Raising a lower bound with many small moment matrices: one Zn–C σ and one π bond and one empty orbital of ZnH(CH₂)⁻

ZnH(CH₂)⁻, linear at the metal. It lies in the yz plane. Bond lengths in Å: Zn–C 1.82. We keep 4 electrons in 5 atom-centred combinations of RHF/def2-SVP orbitals, and freeze the other 36. They are 1 = sp(Zn→C), 2 = sp(C→Zn), 3 = px(Zn), 4 = px(C), 5 = py(Zn).

Let a_p and b_p remove an up and a down electron from orbital p, and E_pq = a_p†a_q + b_p†b_q. Then H = Σ h_pq E_pq + ½ Σ (pq|rs) (E_pq E_rs − δ_qr E_ps) is defined by these rounded integrals, with h_pq = h_qp and (pq|rs) = (qp|rs) = (rs|pq). Any others are set to zero. That can drop small repulsion integrals, apart from their mean field, which we add to h. With that and the rounding, this H is only a model of the active space. Energies are in millihartree.
h11 = −842, h22 = −1561, h33 = −656, h44 = −1293, h55 = −649, h12 = −335, h34 = −49
(11|11) = 363, (11|22) = 370, (11|33) = 323, (11|44) = 307, (11|55) = 317, (22|22) = 778, (22|33) = 290, (22|44) = 554, (22|55) = 280, (33|33) = 354, (33|44) = 256, (33|55) = 310, (44|44) = 548, (44|55) = 240, (55|55) = 352
(12|12) = 14, (13|13) = 57, (14|14) = 11, (15|15) = 51, (23|23) = 2, (24|24) = 60, (25|25) = 2, (34|34) = 9, (35|35) = 21
(11|12) = 23, (11|34) = 3, (22|12) = −8, (22|34) = −28, (33|12) = 14, (33|34) = −2, (44|12) = −8, (44|34) = −25, (55|12) = 13, (55|34) = −4
(12|34) = 7, (13|14) = 16, (13|23) = 4, (13|24) = 19, (14|23) = 2, (14|24) = 9, (15|25) = 2, (23|24) = −4

E₀ is the lowest energy of this finite-basis H for 4 electrons with total spin 0. ⟨H⟩ is linear in the moments γ_pq = ⟨E_pq⟩ and Γ(pq|rs) = ⟨E_pq E_rs⟩ − δ_qr γ_ps, the spin-free one- and two-electron reduced density matrices (RDMs). As H is real, we can take the state to be real, with γ_pq = γ_qp and Γ(pq|rs) = Γ(rs|pq) = Γ(qp|sr). Minimizing ⟨H⟩ over all values of the moments that meet a chosen set of necessary conditions is a semidefinite program, and gives a lower bound (the variational 2-RDM method, or bootstrap).

Our operators are the excitations E_pq, the triplet excitations M_pq = √6 b_p†a_q, the singlet pairs S_pq = b_q a_p + b_p a_q, the triplet pairs T_pq = √6 a_q a_p, the hole pairs S† and T†, and c_p = √2 a_p and c†. The square roots only clear fractions. Averaging a state over all directions of its spin leaves γ and Γ unchanged, so we always do so, for trial states too. Then γ and Γ determine the averages of our operators' products, through ⟨a_p†a_q⟩ = γ_pq/2, ⟨a_p†b_r†b_s a_q⟩ = [2Γ(pq|rs) + Γ(ps|rq)]/6 and ⟨a_p†a_r†a_s a_q⟩ = [Γ(pq|rs) − Γ(ps|rq)]/6, and the same with a and b exchanged.

The N-representability conditions that we impose are:
- Sum rules, two for the number of electrons and one for the total spin: Σ γ_pp = 4, Σ_r Γ(pq|rr) = 3γ_pq and Σ_r Γ(pr|rq) = 0.
- The square O†O has ⟨O†O⟩ ≥ 0 for every real combination O of the operators in a chosen basis, so that their moment matrix ⟨A†B⟩ is positive semidefinite. It has a block for each type of operator, and the constant 1 counts as type E. Complete blocks give the P (S, T), Q (S†, T†) and G (E, M) conditions.

For a cubic operator O, the three-body terms cancel in the anticommutator {O†, O} = O†O + OO†, which we take as its square. So ⟨{O†, O}⟩ ≥ 0 is one more condition on the same moments (Erdahl). Cubic operators in the basis get blocks of their own, with entries ⟨{A†, B}⟩. The blocks Ec and Ma hold the products E_pq c_r (spin 1/2) and M_pq a_r (spin 3/2), and if complete they give the T2 condition. Sc and Ta hold S_pq c_r (spin 1/2) and T_pq a_r (spin 3/2), and give T1. Not all are independent, as S_pq c_r + S_qr c_p + S_rp c_q = 0.

This H is small enough to diagonalize, so we do that first. To make a trial state, we take the main kets of the exact lowest state, and optimize and round their amplitudes. This trial state, which we don't normalize, gives an upper bound. In its kets, pq creates the singlet pair a_p†b_q† + a_q†b_p†, and pp creates a_p†b_p†.
ψ = 500|22 44⟩ + 482|12 44⟩ + 349|11 44⟩ + 330|22 34⟩ + 262|12 34⟩ + 132|11 34⟩ + 101|22 33⟩ + 52|12 33⟩ + 29|13 24⟩ − 26|11 22⟩ − 19|44 55⟩ + 18|11 33⟩ − 18|33 44⟩ − 6|34 55⟩
Its energy is U ≈ −3139.882, and its correlation energy, counted from the determinant of its most occupied natural orbitals, is 27. The orbitals hold 0.76, 1.24, 0.39, 1.61 and 0.00 electrons. By the gap we mean U minus the lower bound, and by a gain or loss a rise or fall of the lower bound. We also use E₀ to judge our progress and decide when to stop.

We start with every linear and quadratic operator in the basis. The bound is then −3140.644.

Small matrices are cheaper than large ones, so instead of enlarging that basis we now choose small sets of operators of one type, and require each set's own moment matrix to be positive semidefinite. Sets may overlap. A step can start a new set, extend one, or merge two, and its cost is the number of new entries below the diagonal. At each step we look for moves that would rule out the current minimizer, and shortlist them by cheap estimates that use ψ. We try each candidate by solving again, and keep the one that gains most for its cost. Those that we show or work through are picked afterwards: the best of each sort of move, and a random sample of the others. Choices are made before rounding, and ties or very near ties are broken arbitrarily. Gains, losses and computed bounds follow from the rounded gaps, so a very small gain or loss shows as zero. Moments, matrix entries, weights and other diagnostics are each rounded from unrounded values, so they can disagree in the last digits, or show as zero when small. Numbers are computed in floating point unless they are called proved. Proved bounds are rounded outwards, and the windows between them come from the printed numbers, as do percentages. By the minimizer we mean the optimal moments, taken near their analytic centre if they aren't unique.

The dual solution is a certificate: it writes ⟨H⟩ as the bound plus nonnegative terms, such as weighted squares. A term's slack is its value in ψ, so the slacks add up to the gap and show where the bound, or ψ, falls short. In a tight certificate, an operator's square can therefore have a large weight only if the operator nearly annihilates ψ. A certificate's split into squares isn't unique, so squares that we quote in different places can come from different splits.

Step 1. The gap is 0.762. We try 19 candidates, and show 4.
Slack in each block or other part of the certificate, leaving out any that rounds to zero: E 0.57, M 0.04, S 0.04, S† 0.05, T 0.06.
Terms with most slack, taking at most one from each block: the square of E22 − 0.79 E21 − 0.51 E43 − 0.77 + … with weight 134 has 0.20; the square of T12 + 0.94 T34 with weight 63 has 0.041.
candidate | a violated O | ⟨{O†, O}⟩ | in ψ | cost | gain
start {E51c5, E55c1} | E51c5 + 0.5 E55c1 | −0.00052 | 0 | 1 | 0.025
start {M11a3, M31a2} | M31a2 − 0.02 M11a3 | −0.0022 | 0.0040 | 1 | 0.011
start {M22a3, M31a2} | M31a2 + 0.03 M22a3 | −0.0023 | 0.0040 | 1 | 0.011
start {M31a2, M33a4} | M31a2 + 0.3 M33a4 | −0.0030 | 0.0019 | 1 | 0.064
We start {M31a2, M33a4}.

Step 2. The gap is 0.698. We try 10 candidates, and show 5.
The minimizer has Γ(34|34) = 0.163 (0.158 in ψ; coefficient 9 in ⟨H⟩, counting every term with this moment) and Γ(11|34) = 0.530 (0.534 in ψ; coefficient 6 in ⟨H⟩). For A = S14c3, B = S44c1, C = S33c1 and D = S44c2,
⟨{A†, A}⟩ = 4 − 2γ11 − 2γ33 − 2γ44 + Γ(11|33) + 2Γ(11|44) + 2Γ(14|41) + Γ(33|44) = 0.4394
⟨{A†, B}⟩ = 2γ34 + 2Γ(13|41) − 2Γ(34|44) = −0.4074, ⟨{B†, B}⟩ = 8 − 4γ11 − 8γ44 + 4Γ(11|44) + 4Γ(44|44) = 2.1799
⟨{A†, C}⟩ = 2γ34 − 2Γ(11|34) − 2Γ(13|41) − 2Γ(33|34) = 0.8555, ⟨{B†, C}⟩ = 4Γ(34|34) = 0.6512, ⟨{C†, C}⟩ = 8 − 4γ11 − 8γ33 + 4Γ(11|33) + 4Γ(33|33) = 2.851
⟨{A†, D}⟩ = 2Γ(14|32) = −0.6843, ⟨{B†, D}⟩ = −4γ12 + 4Γ(12|44) = 2.3875, ⟨{C†, D}⟩ = 0, ⟨{D†, D}⟩ = 8 − 4γ22 − 8γ44 + 4Γ(22|44) + 4Γ(44|44) = 2.849
So O = A + 0.8B − 0.5C − 0.42D has ⟨{O†, O}⟩ = −0.0080, against 0.015 in ψ.
candidate | a violated O | ⟨{O†, O}⟩ | in ψ | cost | gain
add M41a2 to {M31a2, M33a4} | M31a2 + 0.8 M33a4 − 0.2 M41a2 | −0.00023 | 0.00036 | 2 | 0.008
add M54a5 to {M31a2, M33a4} | M54a5 | −0.00071 | 0 | 2 | 0.034
start {E51c5, E55c1} | E51c5 + 0.5 E55c1 | −0.00055 | 0 | 1 | 0.028
start {S11c3, S11c4, S22c4, S44c3} | S44c3 − 0.24 S11c4 + 0.18 S22c4 − 0.05 S11c3 | −0.0013 | 0.00071 | 6 | 0.002
start {S14c3, S33c1, S44c1, S44c2} | S14c3 + 0.8 S44c1 − 0.5 S33c1 − 0.42 S44c2 | −0.0080 | 0.015 | 6 | 0.012
We start {E51c5, E55c1}.

Step 3. The gap is 0.670. We try 9 candidates, and show 5.
The minimizer has Γ(22|33) = 0.5461 (0.5427 in ψ) and Γ(14|23) = 0.023 (0.019 in ψ; coefficient 4 in ⟨H⟩). For A = M31a2, B = M33a4 and C = M41a2,
⟨{A†, A}⟩ = 3γ33 + Γ(11|22) − 2Γ(11|33) − Γ(12|21) − Γ(13|31) − 2Γ(22|33) − Γ(23|32) = 0.00490
⟨{A†, B}⟩ = Γ(13|24) − Γ(14|23) = −0.00597, ⟨{B†, B}⟩ = 3γ33 − 3Γ(33|33) − Γ(33|44) − 2Γ(34|43) = 0.00728
⟨{A†, C}⟩ = 3γ34 − 2Γ(11|34) − Γ(13|41) − 2Γ(22|34) − Γ(23|42) = 0.00119, ⟨{B†, C}⟩ = 0, ⟨{C†, C}⟩ = 3γ44 + Γ(11|22) − 2Γ(11|44) − Γ(12|21) − Γ(14|41) − 2Γ(22|44) − Γ(24|42) = 0.0071
So O = A + 0.8B − 0.2C has ⟨{O†, O}⟩ = −0.00018, against 0.00036 in ψ.
candidate | a violated O | ⟨{O†, O}⟩ | in ψ | cost | gain
add M41a2 to {M31a2, M33a4} | M31a2 + 0.8 M33a4 − 0.2 M41a2 | −0.00018 | 0.00036 | 2 | 0.007
add M54a5 to {M31a2, M33a4} | M54a5 | −0.00024 | 0 | 2 | 0.006
start {E13c3, E14c4, E23c4, E24c4} | E24c4 − 0.9 E13c3 − 0.9 E23c4 + 0.6 E14c4 | −0.0018 | 0.0067 | 6 | 0.002
start {M11a2, M32a4, M41a3, M42a3} | M11a2 + 0.4 M42a3 + 0.3 M41a3 + 0.12 M32a4 | −0.0045 | 0.0010 | 6 | 0.031
start {S11c3, S11c4, S22c4, S44c3} | S44c3 − 0.23 S11c4 + 0.17 S22c4 − 0.05 S11c3 | −0.0013 | 0.00042 | 6 | 0.002
We start {M11a2, M32a4, M41a3, M42a3}.

Step 4. The gap is 0.639. We try 19 candidates, and show 8.
candidate | a violated O | ⟨{O†, O}⟩ | in ψ | cost | gain
add M11a4 to {M31a2, M33a4} | M31a2 + 0.6 M33a4 + 0.02 M11a4 | −0.00024 | 0.00072 | 2 | 0.015
add M12a3 to {M31a2, M33a4} | M31a2 + 0.5 M33a4 + 0.02 M12a3 | −0.00025 | 0.00084 | 2 | 0.015
add M21a3 to {M31a2, M33a4} | M31a2 + 0.6 M33a4 − 0.01 M21a3 | −0.00013 | 0.00062 | 2 | 0.007
add M13a4 to {M11a2, M32a4, M41a3, M42a3} | M13a4 − 0.4 M42a3 − 0.3 M41a3 − 0.1 M32a4 | −0.0066 | 0.0014 | 4 | 0.091
add M42a4 to {M11a2, M32a4, M41a3, M42a3} | M11a2 + 0.56 M42a3 + 0.31 M32a4 + 0.3 M41a3 + 0.28 M42a4 | −0.0018 | 0.0019 | 4 | 0.014
start {M12a4, M21a3, M21a4, M31a2} | M31a2 + 0.3 M21a4 + 0.21 M12a4 + 0.07 M21a3 | −0.0042 | 0.0021 | 6 | 0.063
start {S11c3, S12c3, S22c4, S44c3} | S44c3 − 0.22 S12c3 + 0.14 S22c4 − 0.13 S11c3 | −0.0046 | 0.0019 | 6 | 0.023
start {S33c2, S34c1, S44c1, S44c2} | S34c1 − 0.9 S33c2 − 0.8 S44c1 + 0.43 S44c2 | −0.013 | 0.0059 | 6 | 0.084
We add M13a4 to {M11a2, M32a4, M41a3, M42a3}.

Step 5. The gap is 0.548. We try 18 candidates, and show 7.
Slack by part: E 0.41, M 0.01, S 0.06, S† 0.02, Ma 0.05.
Terms with most slack: the square of E22 − 0.89 E21 − 0.66 E11 − 0.83 + … with weight 112 has 0.18.
The minimizer has Γ(13|23) = −0.014 (−0.011 in ψ; coefficient 8 in ⟨H⟩). For A = M31a2, B = M22a3, C = M21a4 and D = M21a3,
⟨{A†, A}⟩ = 3γ33 + Γ(11|22) − 2Γ(11|33) − Γ(12|21) − Γ(13|31) − 2Γ(22|33) − Γ(23|32) = 0.0048
⟨{A†, B}⟩ = 3Γ(13|23) = −0.0434, ⟨{B†, B}⟩ = 3γ22 − 3Γ(22|22) − Γ(22|33) − 2Γ(23|32) = 1.5194
⟨{A†, C}⟩ = −3Γ(23|24) = −0.0170, ⟨{B†, C}⟩ = Γ(12|43) − Γ(13|42) = 1.2051, ⟨{C†, C}⟩ = 3γ22 − 2Γ(11|22) + Γ(11|44) − Γ(12|21) − Γ(14|41) − 2Γ(22|44) − Γ(24|42) = 1.155
⟨{A†, D}⟩ = −3Γ(23|23) = 0.0496, ⟨{B†, D}⟩ = −3Γ(12|22) + Γ(12|33) − Γ(13|32) = −1.2688, ⟨{C†, D}⟩ = Γ(11|34) − Γ(13|41) − 2Γ(22|34) − Γ(23|42) = −0.6656, ⟨{D†, D}⟩ = 3γ22 − 2Γ(11|22) + Γ(11|33) − Γ(12|21) − Γ(13|31) − 2Γ(22|33) − Γ(23|32) = 1.659
So O = A + 0.9B − 0.7C + 0.4D has ⟨{O†, O}⟩ = −0.0070, against 0.0035 in ψ.
candidate | a violated O | ⟨{O†, O}⟩ | in ψ | cost | gain
add E52c5 to {E51c5, E55c1} | (no short one found with round coefficients and a sizeable violation) | – | – | 2 | 0.000
add M12a4 to {M31a2, M33a4} | (no short one found with round coefficients and a sizeable violation) | – | – | 2 | 0.002
add M53a5 to {M31a2, M33a4} | M53a5 | −0.000075 | 0 | 2 | 0.000
add M54a5 to {M31a2, M33a4} | M54a5 − 0.7 M31a2 − 0.6 M33a4 | −0.00016 | 0.00018 | 2 | 0.002
add M41a4 to {M11a2, M13a4, M32a4, M41a3, M42a3} | M11a2 + 0.33 M41a4 + 0.16 M32a4 + 0.15 M41a3 | −0.00065 | 0.00018 | 5 | 0.010
start {M21a3, M21a4, M22a3, M31a2} | M31a2 + 0.9 M22a3 − 0.7 M21a4 + 0.4 M21a3 | −0.0070 | 0.0035 | 6 | 0.050
start {S22c3, S22c4, S24c1, S33c4} | S24c1 − 0.6 S33c4 + 0.36 S22c3 + 0.2 S22c4 | −0.0047 | 0.0012 | 6 | 0.043
We start {M21a3, M21a4, M22a3, M31a2}.

Step 6. The gap is 0.498. We try 18 candidates, and show 4.
The minimizer has Γ(22|33) = 0.5458 (0.5427 in ψ) and Γ(13|23) = −0.0140 (−0.0108 in ψ; coefficient 8 in ⟨H⟩). For A = M31a2, B = M21a3, C = M22a3 and D = M11a4,
⟨{A†, A}⟩ = 3γ33 + Γ(11|22) − 2Γ(11|33) − Γ(12|21) − Γ(13|31) − 2Γ(22|33) − Γ(23|32) = 0.00446
⟨{A†, B}⟩ = −3Γ(23|23) = 0.0473, ⟨{B†, B}⟩ = 3γ22 − 2Γ(11|22) + Γ(11|33) − Γ(12|21) − Γ(13|31) − 2Γ(22|33) − Γ(23|32) = 1.661
⟨{A†, C}⟩ = 3Γ(13|23) = −0.0419, ⟨{B†, C}⟩ = −3Γ(12|22) + Γ(12|33) − Γ(13|32) = −1.268, ⟨{C†, C}⟩ = 3γ22 − 3Γ(22|22) − Γ(22|33) − 2Γ(23|32) = 1.528
⟨{A†, D}⟩ = −2Γ(13|24) − Γ(14|23) = −0.0484, ⟨{B†, D}⟩ = −2Γ(12|34) − Γ(14|32) = −0.890, ⟨{C†, D}⟩ = 0, ⟨{D†, D}⟩ = 3γ11 − 3Γ(11|11) − Γ(11|44) − 2Γ(14|41) = 1.528
So O = A + 0.17B + 0.17C + 0.13D has ⟨{O†, O}⟩ = −0.00093, against 0.0012 in ψ.
candidate | a violated O | ⟨{O†, O}⟩ | in ψ | cost | gain
add M42a4 to {M11a2, M13a4, M32a4, M41a3, M42a3} | M11a2 + 0.42 M42a3 + 0.25 M41a3 + 0.2 M32a4 + 0.15 M42a4 | −0.00059 | 0.00048 | 5 | 0.018
add M11a4 to {M21a3, M21a4, M22a3, M31a2} | M31a2 + 0.17 M21a3 + 0.17 M22a3 + 0.13 M11a4 | −0.00093 | 0.0012 | 4 | 0.038
add M12a3 to {M21a3, M21a4, M22a3, M31a2} | M31a2 + 0.54 M22a3 + 0.37 M21a3 − 0.34 M21a4 + 0.18 M12a3 | −0.0027 | 0.00072 | 4 | 0.045
start {M23a4, M32a4, M42a3, M42a4} | M23a4 + 0.4 M42a4 + 0.27 M32a4 + 0.25 M42a3 | −0.0041 | 0.00085 | 6 | 0.017
We add M12a3 to {M21a3, M21a4, M22a3, M31a2}.

Step 7. The gap is 0.453. We try 18 candidates, and show 6.
The minimizer has Γ(33|34) = 0.0890 (0.0908 in ψ; coefficient −4 in ⟨H⟩). For A = S34c2, B = S44c1, C = S33c2 and D = S33c1,
⟨{A†, A}⟩ = 4 − 2γ22 − 2γ33 − 2γ44 + Γ(22|33) + Γ(22|44) + 2Γ(33|44) + 2Γ(34|43) = 1.4761
⟨{A†, B}⟩ = 2Γ(12|43) = 1.6409, ⟨{B†, B}⟩ = 8 − 4γ11 − 8γ44 + 4Γ(11|44) + 4Γ(44|44) = 2.1686
⟨{A†, C}⟩ = −4γ34 + 2Γ(22|34) + 4Γ(33|34) = −0.7110, ⟨{B†, C}⟩ = 0, ⟨{C†, C}⟩ = 8 − 4γ22 − 8γ33 + 4Γ(22|33) + 4Γ(33|33) = 2.1721
⟨{A†, D}⟩ = 2Γ(12|34) = 1.2286, ⟨{B†, D}⟩ = 4Γ(34|34) = 0.6219, ⟨{C†, D}⟩ = −4γ12 + 4Γ(12|33) = −2.383, ⟨{D†, D}⟩ = 8 − 4γ11 − 8γ33 + 4Γ(11|33) + 4Γ(33|33) = 2.860
So O = A − 0.84B + 0.64C + 0.3D has ⟨{O†, O}⟩ = −0.0048, against 0.0015 in ψ.
candidate | a violated O | ⟨{O†, O}⟩ | in ψ | cost | gain
add M23a4 to {M11a2, M13a4, M32a4, M41a3, M42a3} | M11a2 − 0.6 M23a4 + 0.4 M42a3 + 0.31 M41a3 + 0.13 M32a4 | −0.0010 | 0.00074 | 5 | 0.015
add M42a4 to {M11a2, M13a4, M32a4, M41a3, M42a3} | M13a4 − 0.36 M42a3 − 0.21 M32a4 − 0.2 M42a4 − 0.19 M41a3 | −0.00095 | 0.0013 | 5 | 0.030
add M11a4 to {M12a3, M21a3, M21a4, M22a3, M31a2} | M12a3 + 0.96 M22a3 − 0.9 M21a4 − 0.7 M11a4 + 0.7 M21a3 | −0.0060 | 0.00058 | 5 | 0.120
start {M12a4, M21a4, M22a3, M33a4} | M33a4 − 0.54 M21a4 − 0.27 M12a4 + 0.23 M22a3 | −0.0027 | 0.00010 | 6 | 0.022
start {S11c4, S12c3, S22c4, S44c3} | S44c3 − 0.4 S11c4 + 0.2 S22c4 + 0.15 S12c3 | −0.0021 | 0.00047 | 6 | 0.006
start {S33c1, S33c2, S34c2, S44c1} | S34c2 − 0.84 S44c1 + 0.64 S33c2 + 0.3 S33c1 | −0.0048 | 0.0015 | 6 | 0.049
We add M11a4 to {M12a3, M21a3, M21a4, M22a3, M31a2}.

Step 8. The gap is 0.333. We try 18 candidates, and show 8.
Terms with most slack: the square of E22 + 0.79 E44 − 0.77 E21 − 1.23 + … with weight 100 has 0.16.
candidate | a violated O | ⟨{O†, O}⟩ | in ψ | cost | gain
merge {M31a2, M33a4} and {M11a4, M12a3, M21a3, M21a4, M22a3, M31a2} | M33a4 − 0.28 M22a3 − 0.2 M11a4 + 0.15 M12a3 − 0.14 M21a3 + 0.1 M21a4 | −0.0013 | 0.00006 | 5 | 0.017
add M21a4 to {M31a2, M33a4} | M31a2 + 0.9 M33a4 − 0.01 M21a4 | −0.00011 | 0.00033 | 2 | 0.003
add M54a5 to {M31a2, M33a4} | M54a5 | −0.00039 | 0 | 2 | 0.005
add M23a4 to {M11a2, M13a4, M32a4, M41a3, M42a3} | M11a2 − 0.4 M23a4 + 0.38 M42a3 + 0.3 M41a3 + 0.12 M32a4 | −0.00057 | 0.00052 | 5 | 0.018
add M32a3 to {M11a2, M13a4, M32a4, M41a3, M42a3} | M11a2 + 0.35 M42a3 + 0.23 M41a3 + 0.145 M32a4 − 0.08 M32a3 | −0.00020 | 0.00029 | 5 | 0.008
add M12a4 to {M11a4, M12a3, M21a3, M21a4, M22a3, M31a2} | M31a2 + 0.23 M21a4 + 0.18 M12a4 + 0.07 M21a3 | −0.00059 | 0.00022 | 6 | 0.014
add M22a4 to {M11a4, M12a3, M21a3, M21a4, M22a3, M31a2} | M11a4 + 0.76 M22a4 − 0.27 M12a3 + 0.12 M22a3 | −0.0010 | 0.00014 | 6 | 0.020
start {M21a2, M31a4, M32a4, M41a3} | M21a2 + 0.34 M31a4 − 0.25 M32a4 + 0.1 M41a3 | −0.0026 | 0.00024 | 6 | 0.023
We start {M21a2, M31a4, M32a4, M41a3}.

Step 9. The gap is 0.310. We try 21 candidates, and show 7.
The minimizer has Γ(22|33) = 0.5450 (0.5427 in ψ) and Γ(34|43) = 0.3671 (0.3653 in ψ; coefficient 9 in ⟨H⟩). For A = M31a2, B = M33a4 and C = M21a4,
⟨{A†, A}⟩ = 3γ33 + Γ(11|22) − 2Γ(11|33) − Γ(12|21) − Γ(13|31) − 2Γ(22|33) − Γ(23|32) = 0.00434
⟨{A†, B}⟩ = Γ(13|24) − Γ(14|23) = −0.005426, ⟨{B†, B}⟩ = 3γ33 − 3Γ(33|33) − Γ(33|44) − 2Γ(34|43) = 0.00678
⟨{A†, C}⟩ = −3Γ(23|24) = −0.0105, ⟨{B†, C}⟩ = −Γ(12|33) − 2Γ(13|32) = 0.0258, ⟨{C†, C}⟩ = 3γ22 − 2Γ(11|22) + Γ(11|44) − Γ(12|21) − Γ(14|41) − 2Γ(22|44) − Γ(24|42) = 1.14
So O = A + 0.8B − 0.01C has ⟨{O†, O}⟩ = −0.000091, against 0.00024 in ψ.
candidate | a violated O | ⟨{O†, O}⟩ | in ψ | cost | gain
merge {M31a2, M33a4} and {M11a4, M12a3, M21a3, M21a4, M22a3, M31a2} | M33a4 + 0.46 M12a3 − 0.43 M11a4 − 0.24 M21a4 + 0.1 M21a3 + 0.08 M22a3 | −0.0014 | 0.00007 | 5 | 0.013
merge {M11a2, M13a4, M32a4, M41a3, M42a3} and {M21a2, M31a4, M32a4, M41a3} | M13a4 + M21a2 + 0.34 M31a4 − 0.3 M32a4 − 0.15 M42a3 | −0.0011 | 0.00010 | 6 | 0.020
add M21a4 to {M31a2, M33a4} | M31a2 + 0.8 M33a4 − 0.01 M21a4 | −0.000091 | 0.00024 | 2 | 0.002
add M31a3 to {M11a2, M13a4, M32a4, M41a3, M42a3} | M11a2 + 0.21 M41a3 + 0.2 M42a3 + 0.124 M32a4 − 0.122 M31a3 | −0.00028 | 0.00019 | 5 | 0.017
add M22a4 to {M11a4, M12a3, M21a3, M21a4, M22a3, M31a2} | M11a4 + 0.74 M22a4 − 0.23 M12a3 + 0.13 M21a4 | −0.00058 | 0.00015 | 6 | 0.010
add M33a4 to {M11a4, M12a3, M21a3, M21a4, M22a3, M31a2} | M33a4 − 0.35 M11a4 + 0.32 M12a3 − 0.18 M21a4 | −0.0010 | 0.00021 | 6 | 0.013
start {M12a4, M21a3, M21a4, M33a4} | M33a4 − 0.26 M21a4 − 0.2 M12a4 − 0.07 M21a3 | −0.00092 | 0.00010 | 6 | 0.011
We add M31a3 to {M11a2, M13a4, M32a4, M41a3, M42a3}.

Step 10. The gap is 0.293. We try 19 candidates, and show 6.
Slack by part: E 0.188, M 0.014, S 0.026, S† 0.025, T 0.009, Ma 0.031.
The minimizer has Γ(22|33) = 0.5455 (0.5427 in ψ) and Γ(34|43) = 0.3670 (0.3653 in ψ; coefficient 9 in ⟨H⟩). For A = M23a4, B = M42a3, C = M31a3 and D = M41a3,
⟨{A†, A}⟩ = 3γ22 − 2Γ(22|33) − 2Γ(22|44) − Γ(23|32) − Γ(24|42) + Γ(33|44) − Γ(34|43) = 0.00421
⟨{A†, B}⟩ = 3Γ(24|24) = −0.04821, ⟨{B†, B}⟩ = 3γ44 + Γ(22|33) − 2Γ(22|44) − Γ(23|32) − Γ(24|42) − 2Γ(33|44) − Γ(34|43) = 1.6288
⟨{A†, C}⟩ = Γ(13|24) + 2Γ(14|23) = 0.0505, ⟨{B†, C}⟩ = −2Γ(12|43) − Γ(13|42) = −1.2602, ⟨{C†, C}⟩ = 3γ33 − Γ(11|33) − 2Γ(13|31) − 3Γ(33|33) = 1.1715
⟨{A†, D}⟩ = 3Γ(14|24) = 0.0545, ⟨{B†, D}⟩ = Γ(12|33) − 2Γ(12|44) − Γ(13|32) − Γ(14|42) = −1.7842, ⟨{C†, D}⟩ = 3γ34 − 2Γ(11|34) − Γ(13|41) − 3Γ(33|34) = 1.2220, ⟨{D†, D}⟩ = 3γ44 + Γ(11|33) − 2Γ(11|44) − Γ(13|31) − Γ(14|41) − 2Γ(33|44) − Γ(34|43) = 2.142
So O = A − 0.36B − 0.22C − 0.2D has ⟨{O†, O}⟩ = −0.00063, against 0.00078 in ψ.
candidate | a violated O | ⟨{O†, O}⟩ | in ψ | cost | gain
merge {M31a2, M33a4} and {M11a4, M12a3, M21a3, M21a4, M22a3, M31a2} | M33a4 − 0.33 M11a4 + 0.31 M12a3 − 0.1 M21a4 − 0.07 M22a3 − 0.01 M21a3 | −0.00060 | 0.000091 | 5 | 0.011
add M54a5 to {M31a2, M33a4} | M54a5 | −0.00023 | 0 | 2 | 0.003
add M12a4 to {M11a4, M12a3, M21a3, M21a4, M22a3, M31a2} | M31a2 + 0.25 M21a4 + 0.2 M12a4 + 0.08 M21a3 | −0.0012 | 0.00043 | 6 | 0.017
add M23a4 to {M11a2, M13a4, M31a3, M32a4, M41a3, M42a3} | M13a4 − M23a4 + 0.34 M31a3 + 0.17 M42a3 − 0.1 M32a4 | −0.0016 | 0.00030 | 6 | 0.007
start {M23a4, M32a3, M32a4, M41a3} | M23a4 − 0.28 M32a3 − 0.14 M41a3 + 0.13 M32a4 | −0.0012 | 0.00010 | 6 | 0.008
start {S11c4, S22c4, S23c1, S44c3} | S44c3 − 0.3 S11c4 − 0.2 S23c1 + 0.15 S22c4 | −0.0025 | 0.00028 | 6 | 0.012
We add M12a4 to {M11a4, M12a3, M21a3, M21a4, M22a3, M31a2}.

Step 11. The gap is 0.276. We try 18 candidates, and show 6.
The minimizer has Γ(22|33) = 0.5454 (0.5427 in ψ). For A = M32a3, B = M31a4, C = M21a2 and D = M41a4,
⟨{A†, A}⟩ = 3γ33 − Γ(22|33) − 2Γ(23|32) − 3Γ(33|33) = 1.0448
⟨{A†, B}⟩ = Γ(12|43) − Γ(13|42) = 1.2032, ⟨{B†, B}⟩ = 3γ33 − 2Γ(11|33) + Γ(11|44) − Γ(13|31) − Γ(14|41) − 2Γ(33|44) − Γ(34|43) = 1.6276
⟨{A†, C}⟩ = Γ(12|33) + 2Γ(13|32) = −0.0255, ⟨{B†, C}⟩ = −Γ(22|34) − 2Γ(23|42) = −0.0541, ⟨{C†, C}⟩ = 3γ22 − Γ(11|22) − 2Γ(12|21) − 3Γ(22|22) = 0.0071
⟨{A†, D}⟩ = 0, ⟨{B†, D}⟩ = 3γ34 − 2Γ(11|34) − Γ(13|41) − 3Γ(34|44) = −0.5018, ⟨{C†, D}⟩ = −Γ(22|44) − 2Γ(24|42) = 0.0600, ⟨{D†, D}⟩ = 3γ44 − Γ(11|44) − 2Γ(14|41) − 3Γ(44|44) = 1.0451
So O = A − 0.85B + 0.8C − 0.46D has ⟨{O†, O}⟩ = −0.0028, against 0.00047 in ψ.
candidate | a violated O | ⟨{O†, O}⟩ | in ψ | cost | gain
merge {M21a2, M31a4, M32a4, M41a3} and {M11a2, M13a4, M31a3, M32a4, M41a3, M42a3} | M11a2 − 0.53 M31a3 + 0.3 M31a4 + 0.26 M41a3 − 0.2 M13a4 − 0.09 M42a3 | −0.00091 | 0.00010 | 8 | 0.027
add M11a3 to {M31a2, M33a4} | M31a2 + 0.9 M33a4 + 0.01 M11a3 | −0.000072 | 0.00027 | 2 | 0.001
add M31a4 to {M11a2, M13a4, M31a3, M32a4, M41a3, M42a3} | M11a2 − 0.39 M31a3 + 0.24 M31a4 + 0.24 M41a3 | −0.00064 | 0.00010 | 6 | 0.017
add M42a4 to {M11a2, M13a4, M31a3, M32a4, M41a3, M42a3} | M11a2 − 0.45 M31a3 − 0.3 M42a4 − 0.27 M42a3 + 0.13 M41a3 | −0.00082 | 0.00012 | 6 | 0.009
start {M21a2, M31a4, M32a3, M41a4} | M32a3 − 0.85 M31a4 + 0.8 M21a2 − 0.46 M41a4 | −0.0028 | 0.00047 | 6 | 0.009
start {S23c4, S33c1, S34c1, S44c1} | S23c4 + 0.67 S44c1 − 0.6 S34c1 − 0.24 S33c1 | −0.0012 | 0.00027 | 6 | 0.004
We merge {M21a2, M31a4, M32a4, M41a3} and {M11a2, M13a4, M31a3, M32a4, M41a3, M42a3}.

Steps 12 to 17, showing only what we keep:
step | gap | choice | cost | gain
12 | 0.249 | merge {M31a2, M33a4} and {M11a4, M12a3, M12a4, M21a3, M21a4, M22a3, M31a2} | 6 | 0.014
13 | 0.235 | add M41a2 to {M11a4, M12a3, M12a4, M21a3, M21a4, M22a3, M31a2, M33a4} | 8 | 0.012
14 | 0.223 | start {M53a5, M54a5} | 1 | 0.001
15 | 0.222 | add M11a3 to {M11a4, M12a3, M12a4, M21a3, M21a4, M22a3, M31a2, M33a4, M41a2} | 9 | 0.006
16 | 0.216 | add M23a4 to {M11a2, M13a4, M21a2, M31a3, M31a4, M32a4, M41a3, M42a3} | 8 | 0.002
17 | 0.214 | add M32a3 to {M11a2, M13a4, M21a2, M23a4, M31a3, M31a4, M32a4, M41a3, M42a3} | 9 | 0.002

We stop here, because our limited search finds no candidate that gains much for its cost, though a wider one might. We end with 4 sets and 92 entries, for which the bound is −3140.094 and the gap is 0.212:
set | loss if removed
E51c5, E55c1 | 0.000
M53a5, M54a5 | 0.001
M11a3, M11a4, M12a3, M12a4, M21a3, M21a4, M22a3, M31a2, M33a4, M41a2 | 0.067
M11a2, M13a4, M21a2, M23a4, M31a3, M31a4, M32a3, M32a4, M41a3, M42a3 | 0.075
Merging all the sets of each type would take 232 entries and leave a gap of 0.212.

Completing every cubic block would leave a gap of 0.030.

The sum-of-squares certificate for the conditions that we chose, rounded to rational numbers and verified in exact arithmetic, proves E₀ ≥ −3140.094. These are some of its main squares:
weight | operator | slack
65 | M33a4 + 0.61 M31a2 + 0.23 M22a3 − 0.22 M21a4 + … | 0.002
46 | M11a2 − 0.49 M31a3 + 0.36 M31a4 + 0.23 M41a3 + … | 0.002
40 | M31a2 − 0.24 M12a3 + 0.18 M11a4 + 0.18 M21a4 + … | 0.003
31 | M12a3 − 0.93 M11a4 + 0.64 M22a3 + 0.37 M12a4 + … | 0.0001
24 | M21a2 − 0.72 M23a4 + 0.39 M31a4 − 0.36 M13a4 + … | 0.002
3.6 | M21a4 + 0.59 M11a3 + 0.45 M12a4 − 0.4 M21a3 + … | <0.0001
To see why M31a3 and M41a3 go together, note that (M31a3)†|22 34⟩ = (M41a3)†|22 44⟩. These kets have amplitudes 330 and 500 in ψ, so they cancel in the adjoint of M31a3 − 0.66 M41a3. Its square averages to 0.49 in ψ, against 1.2 for M31a3 alone.
Note that M12a3|22 34⟩ = M11a4|12 44⟩. These kets have amplitudes 330 and 482 in ψ, so they cancel in M12a3 − 0.68 M11a4. Its square averages to 0.22 in ψ, against 1.1 for M12a3 alone.
Note that (M21a4)†|22 34⟩ = −(M11a3)†|12 44⟩. These kets have amplitudes 330 and 482 in ψ, so they cancel in the adjoint of M21a4 + 0.68 M11a3. Its square averages to 0.20 in ψ, against 1.1 for M21a4 alone.

With the trial state, we have proved −3140.094 ≤ E₀ ≤ −3139.881, a window of 0.213, or 0.79% of ψ's correlation energy. Our earlier diagonalization gave E₀ ≈ −3139.885, so the lower bound is off by 0.209 and the upper by 0.004.